Ten spin-polarized electrons on Haldane's sphere at 2l = 20 with Coulomb repulsion in the n = 1 level

N = 10 spin-polarized electrons share the 21 orbitals of one Landau level on a sphere, a finite shell with l = 10. That is one flux quantum below the value 2l = 2 N + 1 of the anti-Pfaffian ν = 1/2 state. With n_m the number of pairs of angular momentum 2l − m (m odd), and Haldane's pseudopotentials V_m as coefficients,
H = 0.4747 n₁ + 0.3742 n₃ + 0.2827 n₅ + 0.2424 n₇ + 0.2189 n₉ + 0.2037 n₁₁ + 0.1936 n₁₃ + 0.1868 n₁₅ + 0.1824 n₁₇ + 0.1802 n₁₉.
These are the rounded values for 1/r (in units of e²/εℓ) in the n = 1 Landau level, with r the chord in magnetic lengths ℓ and radius √9. There is no neutralizing background. Bound the ground-state energy E.

Bounds are rounded outwards (lower ones down, upper ones up), and the certificate's constant down. Gaps come from the printed numbers, and the shares of the excess are rounded to sum to 100%.

The 10 numbers n_m ≥ 0 sum to 45. Spread evenly over the pair states they give 13.414, the mean energy of all 352,716 states. The occupations 001111100000001111100 of the L_z orbitals give E ≤ 12.841. An unrestricted determinant (0.2 s) gives E ≤ 12.813. The best vector in 9,686 occupation states (0.6 s) gives E ≤ 12.677. Gaps to the best upper bound are given as shares of the 0.737 gained below that mean.

Minimizing ⟨H⟩ over mean n_m, under conditions that every state obeys, bounds E from below. The rank-k density multipole has the square G_k = 10 + 2 Σ R_k(m) n_m ≥ 0, where the 6j symbol in R_k(m) = 21(−1)^m{10 10 20−m; 10 10 k} makes it a polynomial in x = (20 − m)(21 − m)/220 − 1: R₁ = x, R₂ = (660 x² + 3 x − 220)/437.
With G₁ alone, the minimum 11.331 has n₅ = 305/29 and n₇ ≈ 34.48, where R₁ ≈ 0.091, −0.173 and G₁ = 0. Dually, with rounded multipliers, every V_m ≥ 0.2688 + 0.1529 R₁, and Σ R_k n_m ≥ −5, so E ≥ 45·0.2688 − 5·0.1529 ≥ 11.331.
With G₁ and G₂ alone, the minimum 12.240 has n₁ ≈ 2.89, n₅ ≈ 32.01 and n₁₉ ≈ 10.10, where R₂ ≈ 0.300, −0.490, 0.973 and G₁ = G₂ = 0. Dually, again with rounded multipliers, every V_m ≥ 0.3033 + 0.2026 R₁ + 0.0798 R₂, so E ≥ 45·0.3033 − 5·0.2824 ≥ 12.236.
With G₁, …, G₃ alone, the minimum 12.423 has n₁ ≈ 5.18, n₅ ≈ 25.69, n₁₃ ≈ 9.37 and n₁₅ ≈ 4.76, where R₃ ≈ −0.113, −0.148, 0.092, −0.308 and G₁ = G₂ = G₃ = 0.
With G₁, …, G₆ alone, the minimum 12.429 has n₁ ≈ 5.37, n₅ ≈ 24.68, n₁₁ ≈ 5.69, n₁₃ ≈ 5.65 and n₁₉ ≈ 3.61, where R₆ ≈ −0.419, −0.226, 0.232, −0.249, 0.809 and G₁ = G₂ = G₃ = G₆ = 0.
Each row gives the bound, and the multipole that its minimum violates most, both from unrounded n_m.
conditions | E ≥ | gap | worst multipole | time
G_k, k ≤ 1 | 11.331 | 183% | G₂ = −32 | <1 ms
G_k, k ≤ 2 | 12.240 | 59% | G₇ = −24 | <1 ms
G_k, k ≤ 3 | 12.423 | 34% | G₆ = −14 | <1 ms
G_k, k ≤ 4 | 12.423 | 34% | G₆ = −14 | <1 ms
G_k, k ≤ 5 | 12.423 | 34% | G₆ = −14 | <1 ms
G_k, k ≤ 6 | 12.429 | 34% | G₇ = −16 | 1 ms
G_k, k ≤ 8 | 12.438 | 32% | G₁₂ = −9.9 | 2 ms
G_k, k ≤ 10 | 12.438 | 32% | G₁₂ = −9.9 | 2 ms
G_k, k ≤ 12 | 12.444 | 32% | all ≥ 0 | 3 ms
Onsager's choice, subtracting the potential's own multipole expansion, gives 11.472 (gap 164%).

A rounded certificate for the full linear program subtracts
0.1028 G₁ + 0.0426 G₂ + 0.0067 G₃ + 0.003 G₅ + 0.008 G₆ + 0.0063 G₇ + 0.0014 G₁₂
from H, leaving the constant −1.70800 and pair energies ≥ 0.31443. So E ≥ 45·0.31443 − 1.70800 ≥ 12.441. The best trial state's excess of 0.236 over that sits, by unrounded values, in G₆ (19%), G₂ (18%), G₃ (17%), G₇ (17%), G₅ (8%) and n₁₃ (7%), with the other 14% in smaller terms. The unrounded certificate, which isn't printed, proves the stronger 12.444.

For cubic O, O†O + OO† has no three-body part, so it constrains the n_m too. Its positivity for O = a†a†a† (T1: 25 blocks up to 4×4, 40 ms) gives 12.575 (gap 14%). Adding O = a†a†a (T2: 29 blocks up to 10×10, 0.1 s) gives 12.616 (gap 8.3%). In all, 12.616 ≤ E ≤ 12.677, with the lower bound from the run with T2, whose own certificate isn't printed.

The mean n_m at each optimum, and the structure factor from all the unrounded n_m (uncertified):
m | x | spread evenly | linear program | + T1, T2 | best trial
1 | 0.73 | 8.36 | 5.98 | 5.79 | 5.50
3 | 0.39 | 7.50 | 0.24 | 4.40 | 6.10
5 | 0.09 | 6.64 | 18.20 | 11.41 | 9.43
7 | −0.17 | 5.79 | 7.10 | 7.57 | 7.45
9 | −0.40 | 4.93 | 5.15 | 4.87 | 5.01
11 | −0.59 | 4.07 | 0 | 2.94 | 3.62
13 | −0.75 | 3.21 | 0 | 2.33 | 2.79
15 | −0.86 | 2.36 | 2.31 | 2.43 | 2.36
17 | −0.95 | 1.50 | 3.52 | 2.16 | 1.84
19 | −0.99 | 0.64 | 2.51 | 1.10 | 0.91
G_k/10 for k = 1, …, 12, linear program: 0, 0, 0, 2.90, 0, 0, 0, 0.95, 1.71, 1.49, 0.47, 0.
+ T1, T2: 0.00, 0.08, 0.54, 1.57, 0.53, 0.34, 0.49, 0.82, 1.02, 0.88, 0.61, 0.39.
Best trial: 0.01, 0.10, 0.61, 1.24, 0.66, 0.56, 0.62, 0.77, 0.79, 0.71, 0.60, 0.48.

Adding ⟨H⟩ ≤ 12.677 and extremizing each quantity proves that every ground state has 4.09 ≤ ⟨n₁⟩ ≤ 7.43, 2.66 ≤ ⟨n₃⟩ ≤ 9.14, 6.49 ≤ ⟨G₄⟩ ≤ 19.17 and G₁ ≤ 0.705. As L(L + 1) = 110 G₁, its angular momentum is L ≤ 8, out of a possible 55.